Temple's inequality by Wick ordering in three dimensions

(a) A particle in three dimensions has H = −∇² + V with V = x²z²/4 + 2y⁴ + z⁴/10 + 4x² − xy/4 + y² − yz (ħ²/2m = 1). E₀ is its lowest energy. Enclose E₀ from the mean and variance of H in a Gaussian.
(b) As in (a), with V = x²z²/4 + 2y⁴ + z⁴/10 + 4x² − xy/4 + 4y² − yz.

Bounds are rounded outwards (lower ones down, upper ones up), and energy variances are rounded up. Gaps and percentages come from the rounded numbers as printed.

(a) The ground state is unchanged by every reversal of coordinates that keeps V; let E₁ be the next such level. With V₀ = 361x²/100 + 121y²/100 + 49z²/100,
  V − V₀ = 2(y² − z²/10 − 41/400)² + (2/25)(z² − 531/160)² + x²z²/4 + (2/5)(yz − 5/4)² + (39/100)(x − 25y/78)² + 499y²/3120 − 97737/64000
V₀'s first such excited state is the one that grows as z² times its Gaussian, at 19/10 + 11/10 + 7/10 + 7/5 + 7/5 = 13/2, so E₁ ≥ 13/2 − 97737/64000 > 49/10 = ρ. If E₁ ≥ ρ, then (H − E₀)(H − ρ) ≥ 0, so a state of mean energy η < ρ and variance σ² gives Temple's bounds η − σ²/(ρ − η) ≤ E₀ ≤ η.

If a Gaussian φ² gives x the variance α, the Wick powers :x²: = x² − α, :x³: = x³ − 3αx and :x⁴: = x⁴ − 6αx² + 3α² are orthogonal, with ⟨(:xⁿ:)²⟩ = n!αⁿ. Mixed powers are their products. In them, the constant term of Hφ/φ is η and the rest gives σ².

Take φ = e^(−x² − y² − z²/2), with variances (1/4, 1/4, 1/2). Then
  Hφ/φ = x²z²/4 + 2y⁴ + z⁴/10 − xy/4 − 3y² − yz − z² + 5
    = (1/4):x²z²: + 2:y⁴: + (1/10):z⁴: + (1/8):x²: − (1/4):xy: − :yz: − (51/80):z²: + 677/160
  σ² = (1/4)²(1/16) + 2²(3/32) + (1/10)²(3/2) + (1/8)²(1/8) + (1/4)²(1/16) + (1/8) + (51/80)²(1/2) ≤ 0.728
with 52% of that from :y⁴:. So η = 677/160 and E₀ ≥ 677/160 − 0.728/(49/10 − 677/160) > 3.14.

So 3.14 ≤ E₀ ≤ 4.24, a gap of 26% of the zero-point energy (4.21). Numerically (uncertified) E₀ ≈ 4.108. On the same scale the lower bound misses it by 23%, and the upper by 3.1%.

(b) With V₀ = 225x²/64 + 49y²/16 + 9z²/16,
  V − V₀ = 2(y² − z²/16 − 1/64)² + (59/640)(z² − 821/236)² + (1/4)(xz − 1/20)² + (1/4)(yz − 1)² + (31/64)(x − 8y/31 + 4z/155)² + (30/31)(y − 51z/200)² + 47z²/4000 − 2016/1475
V₀'s first such excited state is the one that grows as z² times its Gaussian, at 15/8 + 7/4 + 3/4 + 3/2 + 3/2 = 59/8, so E₁ ≥ 59/8 − 2016/1475 > 6 = ρ.

Take φ = e^(−x² − 3y²/2 − z²/2), with variances (1/4, 1/6, 1/2). Then
  Hφ/φ = x²z²/4 + 2y⁴ + z⁴/10 − xy/4 − 5y² − yz − z² + 6
    = (1/4):x²z²: + 2:y⁴: + (1/10):z⁴: + (1/8):x²: − (1/4):xy: − 3:y²: − :yz: − (51/80):z²: + 2371/480
  σ² = (1/4)²(1/16) + 2²(1/54) + (1/10)²(3/2) + (1/8)²(1/8) + (1/4)²(1/24) + 3²(1/18) + (1/12) + (51/80)²(1/2) ≤ 0.885
with 56% of that from :y²:. So η = 2371/480 and E₀ ≥ 2371/480 − 0.885/(6 − 2371/480) > 4.10.

Take φ = e^(−x² − 5y²/4 − 3z²/8), with variances (1/4, 1/5, 2/3). Then
  Hφ/φ = x²z²/4 + 2y⁴ + z⁴/10 − xy/4 − 9y²/4 − yz − 9z²/16 + 21/4
    = (1/4):x²z²: + 2:y⁴: + (1/10):z⁴: + (1/6):x²: − (1/4):xy: + (3/20):y²: − :yz: − (1/10):z²: + 121/25
  σ² = (1/4)²(1/9) + 2²(24/625) + (1/10)²(128/27) + (1/6)²(1/8) + (1/4)²(1/20) + (3/20)²(2/25) + (2/15) + (1/10)²(8/9) ≤ 0.359
with 43% of that from :y⁴:. So η = 121/25 and E₀ ≥ 121/25 − 0.359/(6 − 121/25) = 26277/5800 > 4.53.

So 4.53 ≤ E₀ ≤ 4.84, a gap of 6.4% of the zero-point energy (4.81). Numerically (uncertified) E₀ ≈ 4.798. On the same scale the lower bounds 4.10 and 4.53 miss it by 15% and 5.6%, and the upper bounds 4.94 and 4.84 by 3.0% and 0.87%.